Choosing N-representability conditions beyond P, Q and G: the valence electrons of AlS⁻ at 1.87 Å

AlS⁻, with its nuclei 1.87 Å apart along z. We keep 10 electrons in 8 localized RHF/cc-pVDZ orbitals, and freeze the other 20. Filled in the mean field: 1 = sp(S), 2 = sp(Al), 3 = σ(Al–S), 4 = πx(Al–S), 5 = πy(Al–S). Empty: 6 = πx*(Al–S), 7 = πy*(Al–S), 8 = σ*(Al–S).

H = Σ h_pq E_pq + ½ Σ (pq|rs)(E_pq E_rs − δ_qr E_ps), where E_pq = a_p†a_q + b_p†b_q, and a and b annihilate up and down electrons. Our bounds are for this finite model, defined by these rounded integrals, with h_pq = h_qp, (pq|rs) = (qp|rs) = (rs|pq) and all others zero. Repulsion integrals under 10 were replaced by their mean field. All energies are in millihartree.
h11 = −3411, h22 = −2074, h33 = −3960, h44 = −3187, h55 = −3187, h66 = −2259, h77 = −2259, h88 = −2388, h12 = 50, h13 = −177, h18 = 108, h23 = −78, h28 = −327, h38 = 405, h46 = 363, h57 = 363
(11|11) = 549, (11|22) = 165, (11|33) = 373, (11|44) = 388, (11|55) = 388, (11|66) = 240, (11|77) = 240, (11|88) = 281, (22|22) = 348, (22|33) = 238, (22|44) = 201, (22|55) = 201, (22|66) = 285, (22|77) = 285, (22|88) = 261, (33|33) = 598, (33|44) = 428, (33|55) = 428, (33|66) = 299, (33|77) = 299, (33|88) = 382, (44|44) = 407, (44|55) = 365, (44|66) = 270, (44|77) = 253, (44|88) = 306, (55|55) = 407, (55|66) = 253, (55|77) = 270, (55|88) = 306, (66|66) = 298, (66|77) = 268, (66|88) = 275, (77|77) = 298, (77|88) = 275, (88|88) = 308
(13|13) = 19, (14|14) = 42, (15|15) = 42, (16|16) = 18, (17|17) = 18, (18|18) = 16, (26|26) = 54, (27|27) = 54, (28|28) = 32, (34|34) = 68, (35|35) = 68, (38|38) = 58, (45|45) = 21, (46|46) = 46, (48|48) = 17, (57|57) = 46, (58|58) = 17, (67|67) = 15, (68|68) = 22, (78|78) = 22
(11|13) = 37, (11|18) = 27, (11|28) = 36, (11|38) = −67, (11|46) = −92, (11|57) = −92, (22|13) = −17, (22|18) = −25, (22|28) = −22, (22|38) = 25, (22|46) = 35, (22|57) = 35, (33|12) = −12, (33|13) = −21, (33|18) = −28, (33|28) = 56, (33|38) = −84, (33|46) = −49, (33|57) = −49, (44|13) = 15, (44|18) = −10, (44|28) = 41, (44|38) = −59, (44|46) = −65, (44|57) = −54, (55|13) = 15, (55|18) = −10, (55|28) = 41, (55|38) = −59, (55|46) = −54, (55|57) = −65, (66|18) = −21, (66|28) = 16, (66|46) = 12, (77|18) = −21, (77|28) = 16, (77|57) = 12, (88|13) = −11, (88|18) = −21, (88|28) = 24, (88|38) = −25, (88|46) = −11, (88|57) = −11
(13|38) = −12, (13|46) = −19, (13|57) = −19, (14|16) = −25, (14|34) = 27, (14|36) = −12, (15|17) = −25, (15|35) = 27, (15|37) = −12, (16|34) = −23, (17|35) = −23, (24|26) = 15, (25|27) = 15, (26|34) = 19, (26|48) = 11, (26|68) = 18, (27|35) = 19, (27|58) = 11, (27|78) = 18, (34|36) = −10, (34|68) = 27, (35|37) = −10, (35|78) = 27, (36|48) = 11, (37|58) = 11, (38|46) = 37, (38|57) = 37, (46|57) = 36

How cheaply can we bound the energy E of the lowest singlet to within 2? The variational 2-RDM (two-electron reduced density matrix) lower bound, or bootstrap, is a semidefinite program. Its unknowns are the one- and two-body moments (expectation values), and it minimizes ⟨H⟩ under conditions that the true state meets. The moments that it finds, the minimizer, need not be those of any state. They can be taken real, and averaged over spin rotations and the changes of orbitals' signs that leave H unchanged. We start with the sum rules ⟨N⟩ = 10, ⟨E_pq N⟩ = 10⟨E_pq⟩ and ⟨S²⟩ = 0, and with ⟨O†O⟩ ≥ 0 for every O that removes two electrons (the P condition), adds two (Q) or moves one (G). At each step we try further conditions, going on to larger ones, up to a limit, if none gains much. We shortlist them by their results, and from that list keep the cheapest that meets the target, or else the cheapest that gains at least three quarters as much as the best.

For orbital 1, say, α1 = a1†a1, β1 = b1†b1, α1′ = 1 − α1, n1 = E11, m1 = 2 − n1, S1 is its spin, and z1, s1 and d1 project on zero, single and double occupation. A configuration lists the number of electrons in each orbital. The upper bound comes from a truncated configuration-interaction (CI) trial state, here multireference CISD (up to two electrons moved from 22222000, 20222200 or 20222020), at −17186.06. Its main configurations, with their weights rounded down, are 22222000 94.1%, 20222200 1.1%, 20222020 1.1%, 22211110 0.83%, 22202200 0.40%, 22220020 0.40%. We build several such states with the help of full CI, which is affordable here, and pick one with a small error. Full CI also guides the search, by showing how much is left to gain. Numbers are computed in floating point unless they are called proved. Proved bounds are rounded outwards. Unproved energies and gains can be off by 1 in their last digit, as we round them so that they add up. Working uses the printed numbers, an expectation value given without working uses the unrounded moments, and a 0 may be a small number rounded.

Step 1. P, Q and G give −17195.00, which leaves a gap of 8.94. We show a few of the moments, rounded, in units of 10⁻⁴. We mostly pick ones that differ a lot from the trial state's, or that a test below depends on.
moment | meaning | trial state | minimizer
z2 | sp(Al) empty | 248 | 282
m2m4 | holes in sp(Al) times holes in πx(Al–S) | 25 | 399
m2m5 | holes in sp(Al) times holes in πy(Al–S) | 25 | 399
m2n6 | holes in sp(Al) times electrons in πx*(Al–S) | 514 | 853
m2n7 | holes in sp(Al) times electrons in πy*(Al–S) | 514 | 853
E74E65 | electrons from πx(Al–S) to πy*(Al–S) and from πy(Al–S) to πx*(Al–S) | 940 | 1847
E84E26 | electrons from πx(Al–S) to σ*(Al–S) and from πx*(Al–S) to sp(Al) | 78 | 155
Against the trial state, the minimizer changes the terms of H that move no electrons by +13.2. Among the others, it saves most on moving two electrons from πx(Al–S) and πy(Al–S) to πx*(Al–S) and πy*(Al–S) (−4.1), then a pair from σ(Al–S) to σ*(Al–S) (−2.1), then a pair from πx(Al–S) to πx*(Al–S) (−2.1).
With K = n6 + n7 + n8 electrons excited, ⟨K(K − 1)⟩/⟨K⟩ would be 1 for double excitations alone. It is 0.99 in the trial state and 2.09 in the minimizer, whose excitations come in larger bunches.

Erdahl's T1 condition is ⟨O†O + OO†⟩ ≥ 0 for any sum O of products of three annihilators. The three-body terms cancel. T2 is like T1, but for products of a creator followed by two annihilators. The negative eigenvalues of the whole T1 matrix, over spin orbitals, add up to −2617 in those units, with most weight on products of the orbitals 267 (21%), 458 (8%), 226 (4%) and 227 (4%). Those of T2 add up to −14908, led by 4†27 (3%), 5†26 (3%), 2†46 (2%) and 2†57 (2%).

To find the numbered tests, we scan thousands of simple inequalities at the minimizer, and pick a few that it breaks, favouring short ones with a large estimated gain.

(1) This tests the amplitude for moving an electron from sp(Al) to σ*(Al–S) with the T2 operators u = b2†a2b6, v = a4†a2a8 and w = b8†a2b6, writing (u,v) for ⟨u†v + vu†⟩.
(u,u) = ⟨α2β2′β6 + α2′β2β6′⟩ = ⟨½ m2 − z2 − ⅔ S2·S6⟩ = ½(590) − 282 − ⅔(11) ≈ 5.7
(v,v) = ⟨α2α4′α8 + α2′α4α8′⟩ = ⟨½ m2 − ¼ m2m4 − ¼ m2n8 + ¼ m4n8 − ⅓ S2·S4 + ⅓ S2·S8 − ⅓ S4·S8⟩ = ½(590) − ¼(399) − ¼(323) + ¼(244) − ⅓(−18) + ⅓(−4) − ⅓(−6) ≈ 182
(w,w) = ⟨α2β6β8′ + α2′β6′β8⟩ = ⟨½ n6 − ¼ m2n6 + ¼ m2n8 − ¼ n6n8 − ⅓ S2·S6 + ⅓ S2·S8 − ⅓ S6·S8⟩ = ½(661) − ¼(853) + ¼(323) − ¼(303) − ⅓(11) + ⅓(−4) − ⅓(−11) ≈ 121
(u,v) = ⟨a8†b2†b6a4⟩ = ⟨⅙ E24E86 + ⅓ E84E26⟩ = ⅙(1) + ⅓(155) ≈ 52
(u,w) = ⟨b8†b2α2′ − b8†b2β6⟩ = ⟨½ E82m2 − ⅙ E82n6 + ⅙ E62E86⟩ = ½(−26) − ⅙(123) + ⅙(−126) = −54.5
(v,w) = ⟨a8†b8†b6a4⟩ = ⟨½ E84E86⟩ = ½(47) = 23.5
For O = 3u − v + w, (O,O) = 9(5.7) + 182 + 121 − 6(52) + 6(−54.5) − 2(23.5) ≈ −332, which is impossible. The trial state gives 371.

(2) An odd number of electrons in sp(Al), πx*(Al–S) and πy*(Al–S) leaves a net spin. With Y = m2 − n6 − n7 + 1 and T = S2 − S6 + S7, Y + 2Tz is odd, so its square is at least 1, and averaging over rotations gives 3Y² + 4T² ≥ 3.
⟨Y²⟩ = ⟨1 + 3 m2 − n6 − n7 + 2 z2 + 2 d6 + 2 d7 − 2 m2n6 − 2 m2n7 + 2 n6n7⟩ = 10000 + 3(590) − 661 − 661 + 2(282) + 2(252) + 2(252) − 2(853) − 2(853) + 2(454) = 9516
⟨T²⟩ = ⟨¾ s2 + ¾ s6 + ¾ s7 − 2 S2·S6 + 2 S2·S7 − 2 S6·S7⟩ = ¾(26) + ¾(157) + ¾(157) − 2(11) + 2(11) − 2(29) = 197
⟨3Y² + 4T² − 3⟩ = 3(9516) + 4(197) − 30000 = −664, which is impossible. The trial state gives 874. Mixing in 664/1538 ≈ 43% of the trial state would repair it, so alone it can close at most that much of the gap.

T2′ extends T2 by letting each of its two squares add its own single annihilators, on any of the same orbitals, to O. Braces limit O to some orbitals. Three sets in braces give the orbitals for each of O's three factors. Doublet or quartet limits O to that spin. We can ask that a few orbitals have a positive reduced density matrix, with only the electron numbers and spins that the other orbitals can complete. Its higher moments are new unknowns, shared with any other condition on those orbitals. A triangle inequality says that the probabilities of an occupation pattern on three spin orbitals and of its opposite have a nonnegative sum.
A condition's cost is its number of Lagrange multipliers: one for an equation or inequality, and r(r + 1)/2 for each spin block with r rows, which makes 6304 for P, Q and G. Its least eigenvalue is that of its matrix at the current minimizer, in the moments' units, with a row for each distinct product of operators. Its gain is the rise in the bound when we add it and solve again. A density matrix has a row for each allowed state. Higher moments are chosen to make the least eigenvalue as large as possible, even where kept conditions share them.
To search for good orbitals for a type of condition, we estimate the gains of many choices, solve with up to three of the most promising, and list the best. Other candidates may just take the orbitals of a numbered test. In all we solve with 13 conditions, and list 10.
condition | cost | least eigenvalue | gain
(2) alone | 1 | – | 0.07
(1) with any coefficients | 6 | −31 | 0.18
T2 on {2,4,8}†{2}{6,8} | 99 | −53 | 0.24
(2) for every choice of orbitals | 168 | – | 0.11
density matrices of {2,3,8}, {2,4,7}, {2,6,7} and {2,6,8} | 420 | −8.6 | 1.28
T2 on {2,3,8} | 423 | −16 | 0.21
T2′ on {2,6,7} | 606 | −18 | 0.18
all triangle inequalities | 1120 | −28 | 0.11
T2 on {2,3,8}†{2,8}{4,5,6,7} | 1476 | −70 | 1.40
quartet T1 | 1596 | −54 | 1.04
We keep the density matrices of {2,3,8}, {2,4,7}, {2,6,7} and {2,6,8}, and the gap falls to 7.66.

Step 2.
moment | meaning | trial state | minimizer
m5 | holes in πy(Al–S) | 242 | 396
m2m5 | holes in sp(Al) times holes in πy(Al–S) | 25 | 318
m5n7 | holes in πy(Al–S) times electrons in πy*(Al–S) | 320 | 603
E83² | a pair from σ(Al–S) to σ*(Al–S) | −603 | −938
E74E65 | electrons from πx(Al–S) to πy*(Al–S) and from πy(Al–S) to πx*(Al–S) | 940 | 1519
⟨K(K − 1)⟩/⟨K⟩ is 1.73, against 0.99 in the trial state.

The negative eigenvalues of T1 add up to −1627, led by 267 (18%), 238 (5%), 458 (5%) and 228 (4%). Those of T2 add up to −9551, led by 2†57 (3%), 2†56 (3%), 2†27 (2%) and 7†28 (2%).

(3) This tests the amplitude for moving a pair from sp(Al) to πy*(Al–S) with the T2 operators u = b2†a5a7, v = b5†a5a8 and w = b7†a2a5.
(u,u) = ⟨β2′α5α7 + β2α5′α7′⟩ = ⟨½ m5 − ¼ m2m5 + ¼ m2n7 − ¼ m5n7 + ⅓ S2·S5 + ⅓ S2·S7 + ⅓ S5·S7⟩ = 110
(v,v) = ⟨α5β5′α8 + α5′β5α8′⟩ = ⟨½ m5 − z5 + ⅔ S5·S8⟩ = 108
(w,w) = ⟨α2α5β7′ + α2′α5′β7⟩ = ⟨1 − ½ m2 − ½ m5 − ½ n7 + ¼ m2m5 + ¼ m2n7 + ¼ m5n7 + ⅓ S2·S5 + ⅓ S2·S7 + ⅓ S5·S7⟩ = 9527
(u,v) = ⟨−a8†b2†b5a7⟩ = ⟨−⅓ E25E87 − ⅙ E85E27⟩ = −28
(u,w) = ⟨a7†b7†b2a2⟩ = ⟨½ E72²⟩ = −1099
(v,w) = ⟨a8†b7†b5a2⟩ = ⟨⅙ E72E85 + ⅓ E82E75⟩ = −50
For O = 9u + 2v + w, (O,O) = 81(110) + 4(108) + 9527 + 36(−28) + 18(−1099) + 4(−50) = −2121, which is impossible. The trial state gives 886. So alone it can close at most 2121/3007 ≈ 71% of the gap.

We solve with 18 conditions, and list 12. From a long list like this one we also drop some at random, but never the best of all.
condition | cost | least eigenvalue | gain
(3) alone | 1 | – | 0.08
T2′ on {1,2} | 81 | 1.7 | 0.00
T2 on {2,5,7}†{5}{2,7,8} | 216 | −27 | 0.10
density matrices of {1,2,3}, {2,5,7} and {2,7,8} | 315 | −2.4 | 0.42
T2 on {2,5,7} | 423 | −20 | 0.06
all triangle inequalities | 1120 | 2.1 | 0.00
T2 on {2,3,8}†{2,8}{4,5,6,7} | 1476 | −51 | 0.84
T2 on {2,7,8}†{2,7,8}{3,5,7} | 1626 | −49 | 0.78
T1 on {2,4,5,6,7,8} | 2695 | −79 | 1.95
T2′ on {2,6,7,8} | 2928 | −33 | 0.88
quartet T2 on {2,4,5,6,7,8} | 4095 | −55 | 1.95
T1 on {2,6,7}{5,6,8}{1,2,3,4,6,7,8} | 4165 | −78 | 1.95
We keep T1 on {2,4,5,6,7,8}, and the gap falls to 5.71.

Step 3.
moment | meaning | trial state | minimizer
n6 | electrons in πx*(Al–S) | 493 | 631
n7 | electrons in πy*(Al–S) | 493 | 632
m2m5 | holes in sp(Al) times holes in πy(Al–S) | 25 | 145
m5n7 | holes in πy(Al–S) times electrons in πy*(Al–S) | 320 | 506
E64E75 | electrons from πx(Al–S) to πx*(Al–S) and from πy(Al–S) to πy*(Al–S) | −1769 | −2318
⟨K(K − 1)⟩/⟨K⟩ is 1.46, against 0.99 in the trial state.

The negative eigenvalues of T1 add up to −396, led by 228 (10%), 238 (7%), 577 (7%) and 466 (6%). Those of T2 add up to −4233, led by 2†57 (3%), 2†46 (3%), 2†47 (2%) and 2†56 (2%).

(4) This tests the amplitude for moving a pair from sp(Al) to πy*(Al–S) with the T2 operators u = b2†a5a7, v = b7†a3a7, w = b7†a5a8 and x = b7†a2a5.
(u,u) = ⟨β2′α5α7 + β2α5′α7′⟩ = ⟨½ m5 − ¼ m2m5 + ¼ m2n7 − ¼ m5n7 + ⅓ S2·S5 + ⅓ S2·S7 + ⅓ S5·S7⟩ = 125
(v,v) = ⟨α3α7β7′ + α3′α7′β7⟩ = ⟨½ n7 − d7 + ⅔ S3·S7⟩ = 103
(w,w) = ⟨α5β7′α8 + α5′β7α8′⟩ = ⟨½ n8 + ¼ m5n7 − ¼ m5n8 − ¼ n7n8 + ⅓ S5·S7 + ⅓ S5·S8 + ⅓ S7·S8⟩ = 114
(x,x) = ⟨α2α5β7′ + α2′α5′β7⟩ = ⟨1 − ½ m2 − ½ m5 − ½ n7 + ¼ m2m5 + ¼ m2n7 + ¼ m5n7 + ⅓ S2·S5 + ⅓ S2·S7 + ⅓ S5·S7⟩ = 9475
(u,v) = ⟨−a5†b7†b2a3⟩ = ⟨−⅙ E52E73 − ⅓ E72E53⟩ = 21
(u,w) = ⟨−a7†b7†b2a8⟩ = ⟨−½ E72E78⟩ = 33
(u,x) = ⟨a7†b7†b2a2⟩ = ⟨½ E72²⟩ = −1099
(v,w) = ⟨a5†a8†a7a3⟩ = ⟨⅙ E53E87 − ⅙ E83E57⟩ = −65
(v,x) = ⟨a3†a7†a5a2⟩ = ⟨⅙ E32E75 − ⅙ E72E35⟩ = 1
(w,x) = ⟨−a8†a2 + a8†a2α5′ + a8†a2β7⟩ = ⟨−½ E82 + ⅙ E82m5 + ⅓ E82n7 + ⅙ E85E52 + ⅙ E72E87⟩ = −163
For O = 9u − 3v − 3w + x, (O,O) = 81(125) + 9(103) + 9(114) + 9475 − 54(21) − 54(33) + 18(−1099) + 18(−65) − 6(1) − 6(−163) = −1343, which is impossible. The trial state gives 834.

We solve with 8 conditions, and list 6.
condition | cost | least eigenvalue | gain
(4) with any coefficients | 10 | −14 | 0.04
density matrices of all pairs | 420 | −0.18 | 0.01
density matrices of {2,6,7,8} and {4,5,6,7} | 1804 | −0.74 | 0.94
T2 on {4,5,6,7} | 2380 | −13 | 0.11
T2 on {2,3,4,6,8}†{2,4,6}{2,4,6,8} | 3315 | −15 | 0.17
T1 on {2,6,7}{5,6,8}{1,2,3,4,6,7,8} | 4165 | −27 | 0.48
We keep the density matrices of {2,6,7,8} and {4,5,6,7}, and the gap falls to 4.77.

Step 4.
moment | meaning | trial state | minimizer
m4 | holes in πx(Al–S) | 242 | 343
n6 | electrons in πx*(Al–S) | 493 | 622
n7 | electrons in πy*(Al–S) | 493 | 622
E64 | an electron from πx(Al–S) to πx*(Al–S) | 670 | 556
E64E75 | electrons from πx(Al–S) to πx*(Al–S) and from πy(Al–S) to πy*(Al–S) | −1769 | −2253
Against the trial state, the minimizer changes the terms of H that move no electrons by +11.6. Among the others, it saves most on moving two electrons from πx(Al–S) and πy(Al–S) to πx*(Al–S) and πy*(Al–S) (−3.5), then an electron from πx(Al–S) to πx*(Al–S) (−1.9), then an electron from πy(Al–S) to πy*(Al–S) (−1.9).
⟨K(K − 1)⟩/⟨K⟩ is 1.29, against 0.99 in the trial state.

The negative eigenvalues of T1 add up to −247, led by 267 (10%), 466 (9%), 577 (9%) and 388 (7%). Those of T2 add up to −2340, led by 2†46 (2%), 2†57 (2%), 2†26 (2%) and 2†27 (2%).

We solve with 15 conditions, and list 11.
condition | cost | least eigenvalue | gain
density matrices of {1,2,3}, {1,3,6}, {1,3,7} and {1,3,8} | 420 | −0.34 | 0.10
T2′ on {1,2,3} | 606 | −3.1 | 0.05
quartet T1 on {2,3,4,5,6,7,8} | 630 | −3.7 | 0.01
density matrix of {1,2,3,8} | 902 | −0.15 | 0.25
all triangle inequalities | 1120 | 4.3 | 0.00
T1 on {2,6,7}{5,6,8}{1,2,3,4,6,7,8} | 4165 | −9.8 | 0.17
T1 on {2,3,4,5,6,7,8} | 6958 | −15 | 0.36
T2′ on {1,2,3,4,6}†{2,3,4,6}{2,3,6,8} | 9403 | −15 | 0.21
T2′ on {2,3,5,7,8} | 10455 | −20 | 0.26
all of T1 | 15792 | −22 | 0.73
quartet T2 | 25200 | −16 | 1.19
We keep quartet T2, and the gap falls to 3.58.

In one more step we solve with 6 conditions, but the one that we would keep narrows the gap by only 4%. We stop without it.

These four additions cost 30119, and fall short of the target. Leaving out each addition in turn would lose 0.05, 0.03, 0.24 and 1.19. For comparison, P, Q and G would leave 4.42 with all of T1 at a cost of 15792, or 1.91 with all of T2′ at a cost of 164856.

For the conditions that we kept, the Lagrange multipliers write H as a constant plus terms with nonnegative expectation values (a sum-of-squares certificate, too long to print). Rounding them and the trial state, checking in exact arithmetic and rounding the result outwards proves −17189.65 ≤ E ≤ −17186.06.
Evaluating the certificate in the trial state shows where the remaining gap is, rounded so as to add up: 0.05 in P, 0.30 in Q, 1.94 in G, 0.06 in the density matrices of {2,3,8}, {2,4,7}, {2,6,7} and {2,6,8}, 0.09 in T1 on {2,4,5,6,7,8}, 0.46 in the density matrices of {2,6,7,8} and {4,5,6,7} and 0.68 in quartet T2. Full CI gives −17187.78, so 1.72 of the gap is the trial state's own error.